Sum-rule bounds on the π polarizability of vinyl fluoride

Vinyl fluoride, C₂H₃F, is the planar all-trans zigzag CH₂–CH–F, numbered 1 to 3 in that order. Its chain bonds lie in the yz plane at ±30° to +y, with the even atoms towards +z, and all its angles are 120°. It has C1–C2 = 1.33, C2–F3 = 1.33 and C–H = 1.09 Å. Ĥ is the Coulomb Hamiltonian of 4 π electrons (20 more are frozen) in 3 orbitals: π₁² π₂² of Hartree–Fock (RHF) in cc-pVDZ, and the virtual π combination closest to the STO-3G space. Its rounded integrals define a finite-basis problem, not the continuum one. Energies are in Eh, with totals counted from E(RHF) = −176.893 Eh. The Fock levels are π₁ −0.689 (87% on F3), π₂ −0.377 (52% on C1) and π₃ 0.280 (50% on C2). Percentages are uncertified weights of orbitals on atoms and, below, of vectors in excitations i → a of the RHF determinant (only the largest are listed).

ψ is the lowest of 6 ¹A′ states (in Cs). An excited state n, at ω above it, has strength s = |⟨n|Y|ψ⟩|², where Y sums the electrons' coordinates. Bound α_yy = 2Σs/ω, and likewise α_zz, in atomic units, from the sums m_k = Σsωᵏ, which are expectation values in ψ, and a sharp floor under ω. Bounds are rounded outwards. Widths are taken from the printed bounds; other table entries, intermediate steps and diagnostics use unrounded values.

Y takes ψ into 5 excited ¹A′ states, as 96% π₂ → π₃. The lowest (99% π₂ → π₃) has ω ≥ Δ = 0.480. Both ψ and Δ come from an untimed diagonalization, and are then verified. The sums are m₀ = 1.72741, m₁ = 0.836606, m₂ = 0.406397 and m₃ = 0.198275. Putting every ω at Δ gives Unsöld's α_yy ≤ 2m₀/Δ = 3.4548/0.480 ≈ 7.20. The mean is a₁ = m₁/m₀ = 0.48431, so by convexity α_yy ≥ 3.4548/0.48431 ≈ 7.133. With the variance b₁² = m₂/m₀ − a₁² ≈ 0.00071, the worst case is a 2×2 matrix with elements a₁, b₁ and a* that has one level at Δ. That needs a* = 0.480 + 0.00071/(0.48431 − 0.480) ≈ 0.64, so α_yy ≤ 3.4548/(0.48431 − 0.00071/0.6435) ≈ 7.150. From m₃ the true element is a₂ ≈ 0.7074, and 3.4548/(0.48431 − 0.00071/0.7074) ≈ 7.148 is a lower bound again. In general the sums through m_2k fix k Lanczos steps, and α_yy = 2m₀/(a₁ − b₁²/(a₂ − b₂²/…)). As the derivatives of 1/ω alternate in sign, this is too low when cut off after a_k (Gauss), and too high when closed by the a* that puts a pole at Δ (Radau):
k | a_k | b_k | a* | α_yy ≥ | ≤ | width/middle
1 | 0.4843 | 0.02655 | 0.6435 | 7.133 | 7.150 | 0.24%
2 | 0.7074 | 0.1433 | 0.8013 | 7.14813 | 7.14869 | 0.0078%
3 | 2.004 | 0.3135 | 0.5617 | 7.14835 | 7.14838 | 0.00042%

The 3 steps take 0.2 ms. At k = 2, Gauss puts the rounded strengths 1.704 at 0.481 and 0.023 at 0.711, and Radau 1.674 at 0.480, 0.051 at 0.607 and 0.002 at 0.906. The uncertified spectrum's main lines are 1.70 at 0.481 (99% π₂ → π₃) and 0.0253 at 0.687 (93% π₁ → π₃). Radau's pole at Δ gives 98% of its bound, and the real level 99% of α_yy. The upper side has 59% of the unrounded slack. The oscillator strengths sum to 2m₁ = 1.67, against 4 active electrons.

Z takes ψ into 5 excited ¹A′ states, as 75% π₂ → π₃ and 24% π₁ → π₃. The lowest (99% π₂ → π₃) has ω ≥ Δ = 0.480. Here m₀ = 0.5272, so α_zz ≤ 1.054/0.480 ≈ 2.20, and then:
k | a_k | b_k | a* | α_zz ≥ | ≤ | width/middle
1 | 0.5477 | 0.1009 | 0.6305 | 1.925 | 1.984 | 3.0%
2 | 0.6850 | 0.2440 | 1.572 | 1.9788 | 1.9821 | 0.17%
3 | 1.872 | 0.4172 | 1.059 | 1.98149 | 1.98178 | 0.015%

By each table's last row, the difference α_yy − α_zz lies in [5.16657, 5.16689], and its sign is settled at k = 1. At a frequency ν < 0.480, 2/ω becomes 1/(ω − ν) + 1/(ω + ν). At k = 3, the ν² coefficient of α_yy lies in [30.7237, 30.7251], and α_yy(ν) in:
ν | k = 1 | k = 2 | k = 3
0.14 | [7.783, 7.809] | [7.8057, 7.8069] | [7.80611, 7.80618]
0.29 | [11.120, 11.216] | [11.2006, 11.2092] | [11.2030, 11.2037]
0.43 | [33.6, 35.8] | [35.25, 35.67] | [35.337, 35.419]

Changing C2–F3 from 1.33 Å, with new orbitals:
C2–F3 | Δ | m₀ | a₁ | b₁ | α_yy at k = 1 | at k = 3
1.20 Å | 0.472 | 1.832 | 0.4822 | 0.0485 | [7.600, 7.654] | [7.65122, 7.65140]
1.50 Å | 0.487 | 1.620 | 0.4884 | 0.0122 | [6.6331, 6.6366] | [6.63608, 6.63611]
1.60 Å | 0.489 | 1.572 | 0.4904 | 0.0107 | [6.4127, 6.4154] | [6.41469, 6.41474]

So α_yy falls at each step from 1.20 Å to 1.60 Å.